Certified correlations of the spin-½ Heisenberg zigzag ladder with unequal legs

Each cell n ∈ ℤ has spins aₙ and bₙ of length ½ (ħ = 1), and

H = Σₙ [aₙ·bₙ + bₙ·aₙ₊₁ + 1.5 aₙ·aₙ₊₁ + 2 bₙ·bₙ₊₁].

Bound the mean of O = aₙ·aₙ₊₂, averaged over n, in every ground state, and then other correlations.

Bounds, including those on probabilities, are rounded outwards (lower ones down, upper ones up). Widths and probabilities come from the printed bounds.

The spectrum of O runs from −0.75 to 0.25. A matrix-product state of bond dimension χ = 48 has energy at most U = −1.5823 per cell. A ground state of H is a trial state for H + tΣₙO, so if that operator's energy is at least L(t), then t⟨O⟩ ≥ L(t) − U.

For t = 0.5, that operator is the sum of the translates of

K = 0.05 a₁·b₁ + 0.7 a₂·b₂ + 0.25 a₃·b₃ + 0.45 b₁·a₂ + 0.55 b₂·a₃ + 0.75 a₁·a₂ + 0.75 a₂·a₃ + b₁·b₂ + b₂·b₃ + 0.5 a₁·a₃.

The sectors of K begin at −1.660 for total spin 0, −1.668 for 1, −0.604 for 2 and 1.5 for 3. So ⟨O⟩ ≥ (−1.668 + 1.5823)/0.5 ≥ −0.172.

Averaged over translations, any state's density matrix on the consecutive sites a₁, b₁, a₂, b₂, a₃, b₃, a₄, b₄, a₅, b₅ (written a₁…b₅) has equal marginals on its first and last eight spins. Minimizing the energy over all such matrices, at round values of t picked with hindsight from the optimization below, gives:

t | L(t) | ⟨O⟩
−20 | −6.568 | ≤ 0.250
−10 | −4.075 | ≤ 0.250
−5 | −2.836 | ≤ 0.251
0.2 | −1.6164 | ≥ −0.171
0.5 | −1.563 | ≥ 0.038
1 | −1.603 | ≥ −0.021

With t optimized for each side, and shown rounded, the interval closes as follows. Each row rests on separate certificates, which are not printed. At infinite t, H drops out, which leaves a bound on O alone, such as an end of its spectrum. Widths are fractions of the operator's spectral range.

best cluster tried of each length, by L(0) | L(0) | best t (lower, upper) | ⟨O⟩ | width | time
a₁…b₃ | −1.781 | 0.726, −∞ | −0.050 to 0.25 | 30% | 0.06 s
a₁…a₄ | −1.765 | 0.723, −∞ | −0.034 to 0.25 | 28% | 0.07 s
a₁…b₄ | −1.765 | 0.715, −∞ | −0.011 to 0.25 | 26% | 0.1 s
b₁…b₅ | −1.689 | 0.695, −∞ | 0.065 to 0.25 | 19% | 0.2 s
a₁…b₅ | −1.656 | 0.688, −13 | 0.069 to 0.25 | 18% | 1 s

Without any U, a₁…b₅ allows −0.501 to 0.25; with U = −0.87499 (χ = 1), −0.501 to 0.25; with U = −1.269 (χ = 2), −0.330 to 0.25; with U = −1.525 (χ = 4), −0.013 to 0.25; with U = −1.558 (χ = 8), 0.034 to 0.25.

The same method bounds other means. The last two columns, from the density matrix that gives L(0) and from the trial state, are uncertified.

operator | spectral range | proved on a₁…b₅ | width | at L(0) | trial state
aₙ·bₙ | 1 | −0.331 to 0.194 | 53% | −0.023 | 0.041
bₙ·aₙ₊₁ | 1 | −0.323 to 0.210 | 53% | −0.023 | −0.123
aₙ·aₙ₊₁ | 1 | −0.468 to −0.391 | 7.7% | −0.460 | −0.429
aₙ·bₙ₊₁ | 1 | −0.196 to 0.210 | 41% | 0.024 | −0.008
bₙ·aₙ₊₂ | 1 | −0.231 to 0.208 | 44% | 0.024 | 0.105
aₙ·aₙ₊₂ | 1 | 0.069 to 0.25 | 18% | 0.201 | 0.168
bₙ·bₙ₊₂ | 1 | 0.096 to 0.248 | 15% | 0.201 | 0.169
aₙ·bₙ₊₂ | 1 | −0.236 to 0.174 | 41% | −0.006 | 0.007
bₙ·aₙ₊₃ | 1 | −0.236 to 0.220 | 46% | −0.006 | −0.097

These averages over n have consequences. The spins aₙ and aₙ₊₁ are entangled for at least some n, as −0.391 < −0.25, the limit for separable states, and form a singlet with mean probability 64.1 to 71.8%. The signs of ⟨aₙ·bₙ⟩, ⟨bₙ·aₙ₊₁⟩, ⟨aₙ·bₙ₊₁⟩, ⟨bₙ·aₙ₊₂⟩, ⟨aₙ·bₙ₊₂⟩ and ⟨bₙ·aₙ₊₃⟩ stay open.